Casimir bounds for Fe₈ as a square antiprism

All 8 sites are Fe³⁺ (s = 5/2). H = Σ J Sᵢ·Sⱼ over 16 bonds (model values, cm⁻¹):
J = 50 on 1–2, 1–4, 2–3, 3–4, 5–6, 5–8, 6–7, 7–8
J = 10 on 1–5, 1–6, 2–6, 2–7, 3–7, 3–8, 4–5, 4–8
Bound E₀, the lowest of its 1,679,616 energies, by splitting H into solvable pieces.

Bounds are rounded outwards (lower ones down, upper ones up). Gaps, the slack and its shares come from the printed numbers.

If H is a sum of pieces, E₀ is at least the sum of their lowest eigenvalues. S(A) sums the spins on the sites A, so S(A)² = Σ s(s+1) + 2Σ Sᵢ·Sⱼ. Two such spins of sizes a and b, coupled to c (written a ⊗ b → c), have S(A)·S(B) = [c(c+1) − a(a+1) − b(b+1)]/2. Images are under the 16 symmetries generated by (2 4)(5 6)(7 8), (1 2)(3 4)(5 7) and (1 5 4 8 3 7 2 6).

Minimizing each bond, E₀ ≥ −8×50×(5/2)×(5/2 + 1) − 8×10×(5/2)×(5/2 + 1) = −4200. That would need S₁·S(2,4,5,6) = −4×8.75 = −35, below its minimum −27.5.

A star is a site with some of its neighbours. A linear program shares the couplings among stars:
  5 S₁·S(2,4,5,6) ≥ −5×(5/2)×(10 + 1) = −137.5 [8 images]
  20 S₁·S(2,4) ≥ −20×(5/2)×(5 + 1) = −300 [8 images]
Pairs in several pieces get their full J: 2×20 + 2×5 = 50 on 1–2; 2×5 = 10 on 1–5 (and pairs equivalent by symmetry). So E₀ ≥ −8×137.5 − 8×300 = −3500. No weights do better: ⟨Sᵢ·Sⱼ⟩ = −7.5 on 1–2, 1–4, 2–3, 3–4, 5–6, 5–8, 6–7, 7–8; −6.25 on 1–5, 1–6, 2–6, 2–7, 3–7, 3–8, 4–5, 4–8 obeys all such inequalities at this energy. But it makes S(1,2,6)² = 26.25 + 2×(−7.5 − 2×6.25) = −13.75, below its minimum 0.75.

Adding triangles:
  22.5 S₁·S(2,4) ≥ −22.5×(5/2)×(5 + 1) = −337.5 [8 images]
  2.5 S(1,2,6)² ≥ 2.5×(1/2)×(3/2) = 1.875 [8 images]
Pairs in several pieces get their full J: 2×22.5 + 5 = 50 on 1–2; 2×5 = 10 on 1–5 (and pairs equivalent by symmetry). Subtract the squares' s(s+1) terms, 60×8.75 = 525. So E₀ ≥ −8×337.5 + 8×1.875 − 525 = −3210. Bicliques such as S(1,3)·S(2,4) gain nothing.

S(A)², S(B)² and S(A)·S(B) commute, so mixed pieces are solvable too, bonded or not:
  2.8 S(1,3)·S(5,6,7,8) − 21.1 S(1,3)² + 11.95 S(5,6,7,8)² is least at 5 ⊗ 0 → 5: 2.8×0 − 21.1×30 + 11.95×0 = −633 [4 images]
  −2.8 S₁·S(3,7,8) + 1.1 S(3,7,8)² is least at 5/2 ⊗ 5/2 → 5: −2.8×6.25 + 1.1×8.75 = −7.875 [8 images]
Pairs in several pieces get their full J: 2×23.9 + 2.2 = 50 on 1–2; 2×23.9 − 2×2.8 − 42.2 = 0 on 1–3; 2×2.8 + 2×2.2 = 10 on 1–5; 2×2.8 − 2×2.8 = 0 on 1–7 (and pairs equivalent by symmetry). Subtract the squares' s(s+1) terms, 48.8×8.75 = 427. So E₀ ≥ −4×633 − 8×7.875 − 427 = −3022.

Any state's mean energy bounds E₀ from above. A collinear state with 2, 4, 5, 7 down frustrates 1–6, 2–7, 3–8, 4–5 and gives −8×312.5 − 4×62.5 + 4×62.5 = −2500. In a coupled state Sᵢ acts as gᵢS(A) (projection theorem), with g = 1 at first. Joining A to B adds the energy K times the product S(A)·S(B), where K = Σ J gᵢgⱼ over the bonds between them:
  Align S(1,3) to 5: g = 1/2.
  Align S(2,4) to 5: g = 1/2.
  Align S(5,7) to 5: g = 1/2.
  Align S(6,8) to 5: g = 1/2.
  S(1,3) with S(2,4), 5 ⊗ 5 → 0: product (0 − 30 − 30)/2 = −30, K = 4×50×(1/2)×(1/2) = 50, energy −1500.
  S(5,7) with S(6,8), 5 ⊗ 5 → 0: product (0 − 30 − 30)/2 = −30, K = 4×50×(1/2)×(1/2) = 50, energy −1500.
So E₀ ≤ −2×1500 = −3000, with S = 0.

method | certified E₀ | relative gap to −3001.41
16 bonds | ≥ −4200.0 | 40%
+ 88 stars | ≥ −3500.0 | 17%
+ 8 triangles | ≥ −3210.0 | 6.9%
+ 10 bicliques | ≥ −3210.0 | 6.9%
12 pieces as above | ≥ −3022.0 | 0.69%
best mixed pieces found (<0.1 s) | ≥ −3020.9 | 0.65%
SDP, ⟨O†O⟩ ≥ 0 for O linear in the spins (4 moments, <0.1 s) | ≥ −3500.1 | 17%
SDP, O quadratic (42 moments, 0.1 s) | ≥ −3002.17 | 0.025%
collinear | ≤ −2500.0 | 17%
coupled | ≤ −3000.0 | 0.047%
matrix-product state (41 multiplets kept, S = 0, 0.9 s) | ≤ −3001.41 | 0

Uncertified ⟨Sᵢ·Sⱼ⟩, averaged over images, in the matrix-product state (coupled state in brackets): −7.50 (−7.50) on 1–2, −0.04 (0.00) on 1–5. The last split's slack, −3001.41 + 3022 = 20.59, divides among its pieces by how far their means in that state (from unrounded correlations) exceed their minima:
piece | mean | minimum | share with images
−2.8 S₁·S(3,7,8) + 1.1 S(3,7,8)² | −5.46 | −7.875 | 94%
2.8 S(1,3)·S(5,6,7,8) − 21.1 S(1,3)² + 11.95 S(5,6,7,8)² | −632.69 | −633 | 6%